Be₂⁷⁺ at a bond length of 0.5, lowest πu state: from a local energy fitted at a few configurations to a proof

An electron moves around two fixed nuclei on the z axis: A, of charge 4, at z = −0.25, and B, of charge 4, at z = 0.25. Its distances are a from A and b from B. E is the lowest level with angular momentum 1 about the z axis. In atomic units, without the constant Coulomb energy between A and B,
  H = −∇²/2 + V, with V = −4/a − 4/b.
A large variational calculation gives E ≈ −6.86035 (computed), and the continuum for this symmetry starts at 0. The task is to prove a lower bound without a basis set.

Use the prolate spheroidal coordinates λ = 2(a + b) and μ = 2(a − b), and let p = λ² − μ², so that λ ≥ 1, −1 ≤ μ ≤ 1 and V = −32λ/p. The lowest state is unique and has no nodes beyond those that its symmetry forces, so it is χ times a function of λ and μ that is even in μ, where χ = x + iy. As ∇²χ = 0, ∇²(χf) = χΔf, where Δf = ∇²f + 2∇χ·∇f/χ. Then
  |∇λ|² = 16(λ² − 1)/p, |∇μ|² = 16(1 − μ²)/p, ∇λ·∇μ = 0, Δλ = 64λ/p, Δμ = −64μ/p.

The local energy of φ = χ exp(−S) is
  W = Hφ/φ = V + ΔS/2 − |∇S|²/2.
For any state ψ of this form, integration by parts gives ⟨ψ|H − W|ψ⟩ = ∫|∇ψ − ψ∇φ/φ|²/2 ≥ 0, so E ≥ inf W (Barta's inequality). Here S must be finite inside the region. It may have cusps, but no kink across a surface, which would add a delta function to W. It is easy to choose the coefficients that maximize the lowest W on a sample of configurations, but that proves nothing, since the optimum tends to push W down wherever it is not sampled. So minimize W numerically to find a counterexample, a simple configuration where W is lower, add it to the sample, and optimize again. The coefficients are rounded one at a time, optimizing the rest again. Rounding can lower W a little. The final bound is a round number just below inf W, and its gap to E comes from the printed numbers. Where W can diverge, the constraint is that its leading coefficient is not negative. Limits are for ε → 0⁺.

Take S = αλ + βμ² + γλ/(3 + λ), for which
  W = 16β(1 − μ²)/p + 32(α − 1)λ/p − 64βμ²/p − 32β²μ²(1 − μ²)/p + 32γλ/(p(3 + λ)) − 16γ(λ² − 1)/(p(3 + λ)²) − 32γλ²/(p(3 + λ)²) + 16γλ(λ² − 1)/(p(3 + λ)³) − 8(α + γ/(3 + λ) − γλ/(3 + λ)²)²(λ² − 1)/p.
The last two terms of S were picked by scanning about 25 simple ones, with constants sized from the variational wave function. That scan already optimized S over all configurations, and proved E ≥ −6.8682 with
  S = 0.9184λ − 0.088μ² − 0.426λ/(3 + λ).
Here the coefficients are found again from a sample, and the known optimum's gap to E sets how finely to round, and when to stop.

Begin with a sample of typical configurations, drawn at random from the variational wave function and moved to the nearest points of a coarse grid:
  λ = 5, μ = 0.5 (1.1 from B): W = −256α²/33 − 8αγ/11 − 8β²/33 − 3γ²/176 + 640α/99 − 16β/99 + 7γ/33 − 640/99
  λ = 5, μ = 1 (on the axis, 1.0 from B): W = −8α² − 3αγ/4 − 9γ²/512 + 20α/3 − 8β/3 + 7γ/32 − 20/3
  λ = 1.4, μ = 0.5 (0.23 from B): W ≈ −26.1988 + 26.1988α − 2.33918β + 3.74339γ − (2.11925α + 0.328396γ)² − (1.87317β)²
  λ = 2, μ = 0.5 (0.38 from B): W = −6.4α² − 1.536αγ − 1.6β² − 0.09216γ² + 256α/15 − 16β/15 + 1.7408γ − 256/15

Round 1. The best coefficients for the sample are about γ = 0.85, β = −0.33 and α = 0.8334, and the lowest W in it is then −6.7857. That is above the computed E, so W must be lower somewhere else.
A counterexample is λ = 2, μ = 0 (in the midplane), where
  W ≈ −16 + 16α + 4β + 1.632γ − (2.449α + 0.2939γ)².
With these coefficients that is −7.85. Add it to the sample.

Round 2. The best coefficients for the sample are about γ = 0.76, β = −0.0879 and α = 0.8455, and the lowest W in it is then −6.8481. That is above the computed E, so W must be lower somewhere else.
A counterexample is λ = 3, μ = 1 (on the axis, 0.50 from B), where
  W = −8α² − 4αγ/3 − γ²/18 + 12α − 8β + 7γ/9 − 12.
With these coefficients that is −7.168. Add it to the sample.

Round 3. The best coefficients for the sample are about γ = −0.34, β = −0.0882 and α = 0.91294, and the lowest W in it is then −6.8644.
A counterexample is λ = 3, μ = 0 (in the midplane), where
  W = −64α²/9 − 32αγ/27 − 4γ²/81 + 32α/3 + 16β/9 + 56γ/81 − 32/3.
With these coefficients that is −6.8852. Add it to the sample.

Round 4. The best coefficients for the sample are about γ = −0.42, β = −0.088 and α = 0.91797, and the lowest W in it is then −6.8668.
A counterexample is λ = 2.2, μ = 0.4 (0.45 from B), where
  W ≈ −15.0427 + 15.0427α + 0.683761β + 1.38884γ − (2.56205α + 0.284251γ)² − (0.958632β)².
With these coefficients that is −6.8686. Add it to the sample.

Round 5. The best coefficients for the sample are about γ = −0.43, β = −0.0877 and α = 0.9186, and the lowest W in it is then −6.8673.
A counterexample is λ = 6, μ = 0.5 (1.4 from B), where
  W ≈ −5.3706 + 5.3706α − 0.11189β + 0.13445γ − (2.7986α + 0.10365γ)² − (0.40967β)².
With these coefficients that is −6.8683. Add it to the sample.

Round 6. The best coefficients for the sample are about γ = −0.42, β = −0.087 and α = 0.91805, and the lowest W in it is then −6.8675.
A counterexample is λ = 2.3, μ = 0.6 (0.43 from B), where
  W ≈ −14.929 + 14.929α − 2.59635β + 1.31385γ − (2.63846α + 0.281786γ)² − (1.22291β)².
With these coefficients that is −6.8686. Add it to the sample.

Round 7. The best coefficients for the sample are about γ = −0.425, β = −0.0873 and α = 0.9183, and the lowest W in it is then −6.8676.
No configuration is much lower now. With S = 0.9183λ − 0.0873μ² − 0.425λ/(3 + λ), the inequality W ≥ −6.8682, with its denominators cleared, was verified rigorously for all configurations by Bernstein subdivision. That proves E ≥ −6.8682, which leaves a gap of 0.0079 to the computed E. This bound is the same as the one that the scan had already proved. Without rounding, the lowest W in the sample could reach −6.8675 (computed). So no coefficients can give more than about that, and the rest of the gap needs more terms.